Weighted cluster bounds for the ionic Hubbard model on a chain with four-rings, pentagons and five sites per cell at n = 1

Spin-½ electrons move on an infinite one-dimensional lattice with sites A, B, C, D and E in each cell. Each cell's bonds, with the far end's cell offset in brackets, are of three types:
  α: A–B, A–E, B–A(1), E–A(1)
  β: B–D, C–E
  γ: C–D
Coordination numbers are 4 for A, 3 for B and E, and 2 for C and D.

  H = −Σ_bonds t T_ij + Σ_sites [U d_i + ε n_i],

with T_ij = Σ_σ (c†_iσ c_jσ + h.c.), n_i = n_i↑ + n_i↓ and d_i = n_i↑ n_i↓. Here t = 1 and U = 12; ε = 1 on A; ε = −1 on B, C, D and E. There is n = 1 electron per site, and e is the ground-state energy per site. How well do clusters of 2 to 8 sites, and stars, bound e from below?

Bounds are rounded outwards (lower ones down, upper ones up), and levels are rounded down unless marked “about”. Unless stated otherwise, gaps and percentages come from the printed numbers.

Single bonds. Sharing each site's terms equally among its bonds writes H − μ Σ n_i, with μ = 2, as a sum of two-site operators h.
  α, 4 per cell (1 = A, 2 = B): h = −T_12 + 3 d_1 + 4 d_2 − 0.25 n_1 − n_2. With N = 0 to 4 electrons the lowest levels are 0, −0.625 − 0.125√73 ≥ −1.6931, −2.1600, 1.625 − 0.125√65 ≥ 0.6172 and 4.5.
  β, 2 per cell (1 = B, 2 = D): h = −T_12 + 4 d_1 + 6 d_2 − n_1 − 1.5 n_2. The levels are 0, −1.25 − 0.25√17 ≥ −2.2808, −3.2064, 0 and 5.
  γ, 1 per cell (1 = C, 2 = D): h = −T_12 + 6(d_1 + d_2) − 1.5(n_1 + n_2). The levels are 0, −2.5, −√13 ≥ −3.6056, 0.5 and 6.
A cell has ⟨Σ n_i⟩ = 5, so e ≥ [4 × (−2.16) + 2 × (−3.2064) − 3.6056 + 2 × 5]/5 ≥ −1.7317.

Stars. Give each site its own terms, with μ = 5.5, and half of each of its bonds. Its neighbours then enter through a single orbital 2, with hopping ½√(Σt²).
  A: Σt² = 4 × 1², so h = −T_12 + 12 d_1 − 4.5 n_1, with lowest levels 0, −2.25 − 0.25√97 ≥ −4.7123, −5.1354, −0.75 − 0.25√241 ≥ −4.6311 and 3 for N = 0 to 4.
  B and E: Σt² = 3 × 1², so h = −√0.75 T_12 + 12 d_1 − 6.5 n_1, with lowest levels 0, −3.25 − 0.25√181 ≥ −6.6135, −6.9668, −3.75 − 0.25√133 ≥ −6.6332 and −1 for N = 0 to 4.
  C and D: Σt² = 2 × 1², so h = −√0.5 T_12 + 12 d_1 − 6.5 n_1, with lowest levels 0, −3.25 − 0.25√177 ≥ −6.5761, −6.8186, −3.75 − 0.25√129 ≥ −6.5895 and −1 for N = 0 to 4.
So e ≥ [−5.1354 + 2 × (−6.9668) + 2 × (−6.8186) + 5.5 × 5]/5 ≥ −1.0413.

Upper bounds come from trial states. Uncorrelated sites, filled at random so as to minimize just the on-site terms, have energy −0.6. A Hartree–Fock state (local spins up to 0.49, hardly any net spin) gives e ≤ −0.8131. Matrix-product states of bond dimension 16, 40 and 100 give e ≤ −0.8533, −0.8652 and −0.8675. A gap is the distance from a lower bound to −0.8675, relative to the energy −0.6 + 0.8675 = 0.2675 gained over the uncorrelated sites.

Anderson's clusters. Averaging a ground state over the lattice's symmetries keeps its energy and gives equivalent terms equal means. The equivalent sites are B ~ E and C ~ D. So if a cluster operator h has the same total coefficient, for each type of term, as one cell of H − μ Σ n_i, then 5e − 5μ = ⟨h⟩, which is at least the lowest level λ of h over all sectors of particle number and Sᶻ. Each bound has its own best μ, and a cluster's means refer to a mixture of the lowest states of h with the right density. Several clusters (I, II, …) may share h, and then their λ add. In equal sharing, each of them counts once for every symmetric copy that it has per cell. The table gives the lower bound on e when each total is shared equally, and when the shares are optimized. Sites are named by position, so B1 is site B of cell 1.
row | sites | shape | bonds | largest sector | equal weights | optimized | gap | seconds
(a) | B0 C0 D0; A0 B0 E0 | path; path | 1β 1γ; 2α | 9 | −1.3288 | −1.2401 | 139% | 0.2
(b) | B0 C0 D0; A0 B0 D0 | path; path | 1β 1γ; 1α 1β | 9 | −1.4931 | −1.3341 | 174% | 0.2
(c) | A0 B0 C0 D0 | path | 1α 1β 1γ | 36 | −1.3306 | −1.3172 | 168% | 0.1
(d) | A0 B0 C0 D0 E0 | 5-ring | 2α 2β 1γ | 100 | −1.0713 | −1.0713 | 76% | <0.1
(e) | A0 B0 C0 D0 A1 | tree | 2α 1β 1γ | 100 | −1.0480 | −1.0265 | 59% | 0.2
(f) | A0 B0 C0 D0 E0 A1 | 4-ring, two 5-rings | 4α 2β 1γ | 400 | −0.9437 | −0.9437 | 28% | 0.3
(g) | A0 B0 C0 D0 E0 A1 B1 | 4-ring, two 5-rings, one dangling site | 5α 2β 1γ | 1225 | −0.9469 | −0.9093 | 16% | 2
(h) | A0 B0 C0 D0 E0 A1 B1 E1 | 4-ring, two 5-rings, two dangling sites | 6α 2β 1γ | 4900 | −0.9589 | −0.8841 | 6.2% | 6
With equal weights (c), (g) and (h) each lose to some smaller cluster. Optimized, (g) with 7 sites beats every equal-weight row. At equal size, optimized (e) beats (d) despite having fewer bonds.

Number the sites as listed, from 1. Row (a) has bonds β 13, γ 23 in I and α 12 13 in II. Its optimized weights, at μ = 5.37, round to
  h on I = −2 T_13 − T_23 + 5.25 d_1 − 0.05 d_2 + 24.05 d_3 − 3.64 n_1 + 0.05 n_2 − 12.79 n_3.
  h on II = −4(T_12 + T_13)/2 + 12 d_1 + 18.75(d_2 + d_3)/2 − 4.37 n_1 − 9.1(n_2 + n_3)/2.
With 0, 1, 2, … electrons the lowest levels are about 0.00, −13.28, −17.552, −17.553, −17.552, −15.25, −3.51 on I; 0.00, −7.29, −12.74, −15.497, −11.80, −5.57, 3.81 on II. The proved minima give e ≥ [−17.5528 − 15.4974 + 5.37 × 5]/5 ≥ −1.2401.

Row (e) has bonds α 12 25, β 24, γ 34. Its optimized weights, at μ = 4.61, round to
  h = −4(T_12 + T_25)/2 − 2 T_24 − T_34 + 12(d_1 + d_5)/2 + 24 d_2 − 0.11 d_3 + 24.11 d_4 − 3.61(n_1 + n_5)/2 − 11.22 n_2 + 0.2 n_3 − 11.42 n_4.
The levels are about 0.00, −13.70, −24.19, −26.87, −28.183, −28.182, −27.88, −24.21, −19.19, −7.27, 7.90. The proved minimum gives e ≥ [−28.1834 + 4.61 × 5]/5 ≥ −1.0267. A separate certificate, not shown, has less rounded coefficients, and its own minimum over all particle numbers gives −1.0265.

Row (h) has bonds α 12 15 26 56 67 68, β 24 35, γ 34. In its certificate, at μ = 5.9, h is the sum over rows of the coefficient times the average of the operators.
operators | equal share | mean at equal shares (uncertified) | optimized coefficient, rounded
T_ij on α bonds, total −4:
  T_12, T_15 | 1/3 | 0.40 | −0.96
  T_26, T_56 | 1/3 | 0.33 | −2.04
  T_67, T_68 | 1/3 | 0.60 | −1
d_i on A, total 12:
  d_1 | 1/2 | 0.01 | −0.08
  d_6 | 1/2 | 0.03 | 12.08
d_i on B and E, total 24:
  d_2, d_5 | 1/2 | 0.04 | 22.95
  d_7, d_8 | 1/2 | 0.02 | 1.05
n_i on A, total −4.9:
  n_1 | 1/2 | 0.99 | 0.06
  n_6 | 1/2 | 0.97 | −4.96
n_i on B and E, total −13.8:
  n_2, n_5 | 1/2 | 1.01 | −13.23
  n_7, n_8 | 1/2 | 1.01 | −0.57
The terms that leave no choice add −2(T_24 + T_35)/2 − T_34 + 24(d_3 + d_4)/2 − 13.8(n_3 + n_4)/2.
The levels are about 0.00, −8.62, −16.52, −22.94, −28.79, −33.23, −33.69, −33.923, −33.921, −33.914, −33.72, −33.28, −29.99, −25.27, −19.60, −12.94, −5.00. The proved minimum gives e ≥ [−33.9228 + 5.9 × 5]/5 ≥ −0.8846. A separate certificate with less rounded coefficients gives −0.8841. Equal weights let ⟨T_67⟩ exceed ⟨T_26⟩ by 0.27, and the optimum brings both to about 0.42.

Reweighting (h) gains 0.0748, or 82% of its gap at equal weights. By the unrounded bounds of separate runs, reweighting only T_ij gives 12% of that gain, only d_i gives 10% and only n_i gives 1%. Reweighting all but T_ij gives 57%, all but d_i gives 13% and all but n_i gives 42%.

The gap 0.0166 of (h) splits among the terms of H by the difference of their uncertified means:
term | coefficient per site | mean in the bound | in the best trial state | part of the gap
T_ij on α bonds | −0.8 | 0.41901 | 0.34387 | 0.06011
T_ij on β bonds | −0.4 | 0.28579 | 0.39848 | −0.04508
T_ij on γ bonds | −0.2 | 0.53931 | 0.40824 | 0.02621
d_i on A | 2.4 | 0.02417 | 0.01980 | −0.01049
d_i on B and E | 4.8 | 0.02907 | 0.02648 | −0.01243
d_i on C and D | 4.8 | 0.01756 | 0.01684 | −0.00346
n_i on A | 0.2 | 0.97873 | 0.98279 | 0.00081
n_i on B and E | −0.4 | 1.00988 | 1.00802 | 0.00074
n_i on C and D | −0.4 | 1.00076 | 1.00059 | 0.00007
These approximate parts add up to 0.01648.

Result: −0.8841 ≤ e ≤ −0.8675, a gap of 6.2%. The lower bound comes from the separate certificate for row (h). The best mean-field energy found, −0.8131, is too high by 0.0544 to 0.0710.